Lower bounds from spin-reflection positivity for a C₁₂H₁₂ hydrocarbon with one square in the Hubbard model

The molecule is C₁₂H₁₂, with the SMILES C=CC(C=C)=C1C(=C)C(=C)C1=C. Its 12 carbons, numbered in that order, have one π orbital each, and the 12 bonds are 1–2–3–4–5, 6–7–8, 9–10, 11–12, 3–6, 6–11, 7–9 and 9–11. The Hamiltonian is H = −t Σ hᵢⱼ + U Σ nᵢ↑nᵢ↓, where hᵢⱼ = Σσ (c†ᵢσ cⱼσ + h.c.) hops along a bond. Here t = 1 and U = 1.5, so energies are in units of t.

E(M) is the lowest energy of this finite lattice model with 12 π electrons and Sᶻ = M, that is, with total spin at least M. We certify these energies and the spin gap.

Bounds are rounded outwards (lower ones down, upper ones up), unless marked ≈. Differences and percentages come from the printed numbers, and errors marked < are rounded up.

Atoms 1, 3, 5, 7, 10 and 11 form one sublattice, against six in the other, and we start from half the difference, M = 0. Exchange particles and holes for the down spins, with a sign on one sublattice. A state becomes a 924×924 matrix W, indexed by the occupations a of six up electrons and b of six down holes. H acts as L(W) = TW + WT + D∘W, where T is the spinless hopping, ∘ multiplies entries, and D(a, b) = 9 − 1.5a·b. The cross term is minus a Gram matrix.

Replacing a Hermitian W by |W| can't raise that term and changes no other, so some lowest state has W₀ ⪰ 0 (Lieb). If W ≻ 0 and L(W) ⪰ eW, then E(0) tr(W₀W) = tr(W₀L(W)) ≥ e tr(W₀W). This matrix form of Barta's bound needs only 924×924 factorizations for 853,776 amplitudes. The Hückel levels are ±2.474, ±1.784, ±1 (twice), ±0.781 and ±0.290. W = 1 has L(W) = 2T, so the lowest six give e ≈ 2×(−7.329) = −14.658. The best determinant found gives −10.16414 and a converged Lanczos vector −10.77104. Errors below are measured from the latter, as shares of the correlation energy between the two, 0.60690.

The matrix exp(−βT) is a projected spin-density-wave state, and multiplying its entries by exp(−gD), a Gutzwiller factor, keeps it positive. With tr W² = 1 and δ = 10⁻⁷ added to the diagonal, the largest e and the Rayleigh quotient bracket E(0) (a dash is below −100):

β | g = 0 | g = 0.05 | g = 0.1 | g = 0.2 | g = 0.3
0.3 | [−12.5, −6.2] | [−12.6, −5.8] | [−12.7, −5.5] | [−12.9, −4.9] | [−13.1, −4.4]
0.5 | [−11.70, −8.2] | [−11.9, −8.0] | [−12.0, −7.7] | [−12.2, −7.1] | [−12.4, −6.5]
0.7 | [−16.0, −9.3] | [−11.38, −9.1] | [−11.48, −8.9] | [−11.73, −8.5] | [−12.0, −7.9]
1.5 | [–, −10.29] | [−38, −10.42] | [−18.4, −10.48] | [−11.03, −10.43] | [−11.28, −10.15]
3 | [–, −10.24] | [−60, −10.45] | [−32, −10.60] | [−22, −10.717] | [−19.2, −10.58]
10 | [–, −10.16] | [–, −10.38] | [–, −10.54] | [–, −10.683] | [–, −10.57]

The best lower bound here, at β = 1.5 and g = 0.2, errs by 43%, and the best upper bound, at β = 3 and g = 0.2, by 8.9%. The latter state's own lower bound is worse than that of W = 1. Lanczos vectors grown from W = 1 needn't be positive, so δ is tuned for their lower bounds.

steps | least eigenvalue of W | δ | E(0) ≥ | error | E(0) ≤ | error
4 | −0.04 | 0.1 | −12.66 | 311% | −8.254 | 415%
8 | −0.01 | 0.1 | −11.30 | 87% | −10.417 | 58%
12 | −0.01 | 0.1 | −11.97 | 198% | −10.746 | 4.1%
16 | −5×10⁻⁴ | 0.003 | −11.76 | 163% | −10.7698 | 0.20%
24 | −3×10⁻⁵ | 3×10⁻⁴ | −10.93 | 26% | −10.77104 | <0.002%

After 69 Lanczos steps, W's eigenvalues begin 0.915, 0.227, 0.158, 0.148 and 0.142, and 22 of the 924 are below 10⁻⁷. With δ = 10⁻⁷ it proves −10.77107 ≤ E(0) ≤ −10.77104, in 9.8 s. Other sectors go the same way.

M | size of W | free electrons | E(M) ≥ | E(M) ≤ | E(M) − E(M − 1)
0 | 924 | −14.658 | −10.7711 | −10.7710 | –
1 | 792 | −14.078 | −10.3409 | −10.3408 | [0.4301, 0.4303]
2 | 495 | −12.516 | −9.2461 | −9.2460 | [1.0947, 1.0949]
3 | 220 | −10.516 | −7.8434 | −7.8433 | [1.4026, 1.4028]
4 | 66 | −8.516 | −6.4227 | −6.4226 | [1.4206, 1.4208]
5 | 12 | −4.948 | −3.7736 | −3.7735 | [2.6490, 2.6492]
6 | 1 | 0.000 | 0.0000 | 0.0000 | [3.7735, 3.7736]

So the ground state is a singlet, and the lowest state of higher spin is 0.4301 to 0.4303 above it, against 0.580 for free electrons.